The Hartree–Fock weight in BCl, from energy moments

BCl has a bond of 1.72 Å, with z pointing from B to Cl. Ĥ is the Coulomb Hamiltonian of 10 electrons (12 more are frozen) in 8 orbitals: 5σ² 6σ² 2π⁴ 7σ² of Hartree–Fock (RHF) in cc-pVTZ, and the span of their 3 most occupied MP2 natural virtuals. Its rounded integrals define a finite-basis problem, not the continuum one. Energies are in mEh, with totals counted from E(RHF) = −484.156 Eh. The Fock levels are 5σ −1159 (86% on Cl), 6σ −668 (70% on Cl), 2π −523 (93% on Cl), 7σ −380 (89% on B), 3π 215 and 8σ 425. Percentages are uncertified weights of orbitals on atoms and, below, of vectors in excitations i → a of the RHF determinant (only the largest are listed).

ψ is the lowest of 328 ¹A₁ states (in C₂v), with energy E₀. Bound w = |⟨Φ|ψ⟩|², for the RHF determinant Φ, from its Lanczos coefficients a_k (diagonal) and b_k, which encode its energy moments, and a sharp floor under the second level. Bounds are rounded outwards. Widths are taken from the printed bounds; other table entries, intermediate steps and diagnostics use unrounded values.

As exceptions, (V/D)², the share of the variance and the share of the slack come from the printed numbers.

The second ¹A₁ level (95% 2π → 3π), rounded down, is β = 342. A verified Cholesky factorization of Ĥ − β plus a rank-one term proves that only ψ lies below it (this step needs the whole matrix, and is not timed below). So w is Φ's whole weight below 342. These are the heaviest excitations in ψ, each with the norm V and mean energy D of its part of ĤΦ, and the first-order weight (V/D)² (all uncertified):
excitation | coupling V | energy D | (V/D)² | weight in ψ
2π² → 3π² | 139 | 1172 | 0.014 | 0.011
6σ 2π → 3π 8σ | 167 | 1422 | 0.014 | 0.0095
2π 7σ → 3π 8σ | 82 | 1027 | 0.0064 | 0.0040
7σ² → 3π² | 53 | 701 | 0.0057 | 0.0038
6σ² → 3π² | 79 | 1185 | 0.0044 | 0.0036

Their V² make up 73% of the variance, b₁² = 293.93². With a₁ = 0, Cantelli's inequality gives w ≥ 342²/(342² + 293.93²) ≈ 0.575. Next, a₂ = 1617.78, so the Ritz values are 808.89 ∓ √(808.89² + 293.93²) = −51.75 and 1669.53. As E₀ is below the first, averaging (Ĥ − 1669.53)² in Φ gives w ≤ (293.93² + 1669.53²)/1721.28² ≈ 0.970 (Gauss). For the other side, the pivots of the Lanczos matrix minus β start from d₁ = −342, with d₂ = 1617.78 − 342 + 293.93²/342 = 1528.4. Closing the chain with a* = β + b₂²/d₂ = 342 + 619.18²/1528.4 = 592.8 makes β an eigenvalue, with the levels −77, 342 and 1945.6 (Gauss–Radau) and the lowest eigenvector (1, −0.2619, 0.2421). No spectrum with these moments has less weight below β (Chebyshev–Markov–Stieltjes), so w ≥ 1/(1 + 0.2619² + 0.2421²) ≈ 0.887.

Repeating this for 9 steps (0.4 ms to find a_k and b_k), the lowest levels also enclose E₀ (Lehmann, Ritz). The last column uses the uncertified w = 0.95800:
k | a_k | b_k | d_k | a* | E₀ ≥ | E₀ ≤ | w ≥ | w ≤ | width/(1 − w)
1 | 0 | 294 | −342 | 89 | −252.7 | 0 | 0.575 | 1 | 10
2 | 1618 | 619 | 1528 | 593 | −77.0 | −51.7 | 0.887 | 0.970 | 2.0
3 | 2637 | 1091 | 2044 | 925 | −60.8 | −56.3 | 0.944 | 0.963 | 0.45
4 | 2898 | 1518 | 1973 | 1510 | −58.7 | −57.3 | 0.9538 | 0.9605 | 0.16
5 | 3149 | 1431 | 1639 | 1590 | −58.11 | −57.66 | 0.9564 | 0.9592 | 0.067
6 | 3387 | 1424 | 1797 | 1471 | −57.94 | −57.79 | 0.9575 | 0.9586 | 0.026
7 | 2797 | 1313 | 1326 | 1642 | −57.897 | −57.847 | 0.95783 | 0.95826 | 0.010
8 | 2730 | 1173 | 1087 | 1608 | −57.886 | −57.869 | 0.95793 | 0.95809 | 0.0038
9 | 2925 | 1312 | 1317 | 1648 | −57.8816 | −57.8762 | 0.957969 | 0.958029 | 0.0014

At k = 3, 74% of the slack is in the lower bound, whose spectrum puts 0.025 at 342. The true second level has no weight, and the heaviest excited levels have 0.0036 at 786 (31% 6σ → 8σ), 0.0054 at 1262 (23% 5σ → 8σ) and 0.0051 at 1526 (21% 5σ 2π 7σ → 3π³), uncertified. Lowering β to 142 or 22 would leave w ≥ 0.904 or 0.709. Knowing E₀ = −57.88 would give Eckart's w ≥ 342/399.88 ≈ 0.855, and Gordon's w ≤ 1/(1 + (57.88/293.93)²) ≈ 0.963, and then [0.948, 0.960] at k = 2, [0.9562, 0.9587] at k = 3 and [0.95744, 0.95822] at k = 4.

Varying B–Cl, with new orbitals each time:
B–Cl | b₁ | a₂ | b₂ | β | w ≥ (Cantelli) | w at k = 2 | w later | heaviest excitation
1.50 Å | 313 | 1755 | 642 | 373 | 0.586 | [0.896, 0.971] | [0.9584, 0.9605] at k = 5 | 1.3% 2π² → 3π²
1.72 Å | 294 | 1618 | 619 | 342 | 0.575 | [0.887, 0.970] | [0.9564, 0.9592] at k = 5 | 1.1% 2π² → 3π²
2.00 Å | 272 | 1450 | 613 | 312 | 0.569 | [0.870, 0.969] | [0.9533, 0.9567] at k = 5 | 0.86% 2π² → 3π²
2.30 Å | 251 | 1314 | 617 | 280 | 0.553 | [0.848, 0.967] | [0.9483, 0.9530] at k = 5 | 1.3% 2π 7σ → 8σ 3π
2.80 Å | 226 | 1208 | 623 | 203 | 0.447 | [0.788, 0.969] | [0.9423, 0.9454] at k = 7 | 2.1% 7σ² → 8σ²